Testing six moments of two boson modes

The a are boson annihilation operators. Does any state have these means?
  (a) ⟨a₁†a₁⟩ = 0.7, ⟨a₂†a₂⟩ = 1.05, ⟨a₂†²a₁⟩ = −0.8, ⟨a₂†a₁a₂⟩ = 0.4, ⟨a₁†a₁a₂²⟩ = 0, ⟨a₁†a₂†a₁a₂⟩ = 0.3
  (b) ⟨a₁†a₁⟩ = 0.28, ⟨a₂†a₂⟩ = 0.2, ⟨a₂†²a₁⟩ = 0.2, ⟨a₂†a₁a₂⟩ = 0.08, ⟨a₁†a₁a₂²⟩ = 0, ⟨a₁†a₂†a₁a₂⟩ = 0.04
  (c) ⟨a₁†a₁⟩ = 0.8, ⟨a₂†a₂⟩ = 1, ⟨a₂†²a₁⟩ = −0.7, ⟨a₂†a₁a₂⟩ = −0.7, ⟨a₁†a₁a₂²⟩ = 0, ⟨a₁†a₂†a₁a₂⟩ = 0.6
  (d) ⟨a₁†a₁⟩ = 0.9, ⟨a₂†a₂⟩ = 0.85, ⟨a₂†²a₁⟩ = 0.3, ⟨a₂†a₁a₂⟩ = −0.6, ⟨a₁†a₁a₂²⟩ = 0.4, ⟨a₁†a₂†a₁a₂⟩ = 0.65

(a) For A = x₁·a₂ + x₂·a₂†a₁ + x₃·a₁a₂ with real x, every state has ⟨A†A⟩ = xᵀMx ≥ 0. Here Mᵢⱼ is the real part of ⟨Oᵢ†Oⱼ⟩, for the operators O in A. The given means are real, so the adjoint of each operator has the same mean:
  M₁₁ = ⟨a₂†a₂⟩; M₁₂ = ⟨a₂†²a₁⟩; M₁₃ = ⟨a₂†a₁a₂⟩
  M₂₂ = ⟨a₁†a₁⟩ + ⟨a₁†a₂†a₁a₂⟩; M₂₃ = ⟨a₁†a₁a₂²⟩
  M₃₃ = ⟨a₁†a₂†a₁a₂⟩
With the given numbers, M = [[1.05, −0.8, 0.4], [−0.8, 1, 0], [0.4, 0, 0.3]]. No principal 2 × 2 minor is negative. Completing squares,
  20xᵀMx = (2/3)(4x₁ + 3x₃)² + (4/5)(−4x₁ + 5x₂)² − (37/15)x₁².

The squared forms are independent, so a negative coefficient makes xᵀMx negative for some x, and no state has these means. For example, A = a₂ − a₁a₂ + a₂†a₁ demands ⟨a₁†a₁⟩ + ⟨a₂†a₂⟩ − 2⟨a₂†a₁a₂⟩ + 2⟨a₂†²a₁⟩ − 2⟨a₁†a₁a₂²⟩ + 2⟨a₁†a₂†a₁a₂⟩ ≥ 0, but 0.7 + 1.05 − 2·0.4 + 2·(−0.8) + 2·0.3 = −0.05.

(b) With the given numbers, M = [[0.2, 0.2, 0.08], [0.2, 0.32, 0], [0.08, 0, 0.04]]. Completing squares,
  25xᵀMx = (2x₁ + x₃)² + (x₁ + 5x₂)² − 17x₂².

No state has these means: A = a₂ − 2a₁a₂ − a₂†a₁ demands ⟨a₁†a₁⟩ + ⟨a₂†a₂⟩ − 4⟨a₂†a₁a₂⟩ − 2⟨a₂†²a₁⟩ + 4⟨a₁†a₁a₂²⟩ + 5⟨a₁†a₂†a₁a₂⟩ ≥ 0, but 0.28 + 0.2 − 4·0.08 − 2·0.2 + 5·0.04 = −0.04.

(c) With the given numbers, M = [[1, −0.7, −0.7], [−0.7, 1.4, 0], [−0.7, 0, 0.6]]. Completing squares,
  10xᵀMx = (7/2)(−x₁ + 2x₂)² + (1/6)(−7x₁ + 6x₃)² − (5/3)x₁².

No state has these means: A = 2a₂ + 2a₁a₂ + a₂†a₁ demands ⟨a₁†a₁⟩ + 4⟨a₂†a₂⟩ + 8⟨a₂†a₁a₂⟩ + 4⟨a₂†²a₁⟩ + 4⟨a₁†a₁a₂²⟩ + 5⟨a₁†a₂†a₁a₂⟩ ≥ 0, but 0.8 + 4 + 8·(−0.7) + 4·(−0.7) + 5·0.6 = −0.6.

(d) With the given numbers, M = [[0.85, 0.3, −0.6], [0.3, 1.55, 0.4], [−0.6, 0.4, 0.65]]. Completing squares,
  20xᵀMx = (1/13)(−12x₁ + 8x₂ + 13x₃)² + (1/1001)(77x₁ + 174x₂)² − (321/77)x₂².

No state has these means: A = 2a₂ + 2a₁a₂ − a₂†a₁ demands ⟨a₁†a₁⟩ + 4⟨a₂†a₂⟩ + 8⟨a₂†a₁a₂⟩ − 4⟨a₂†²a₁⟩ − 4⟨a₁†a₁a₂²⟩ + 5⟨a₁†a₂†a₁a₂⟩ ≥ 0, but 0.9 + 4·0.85 + 8·(−0.6) − 4·0.3 − 4·0.4 + 5·0.65 = −0.05.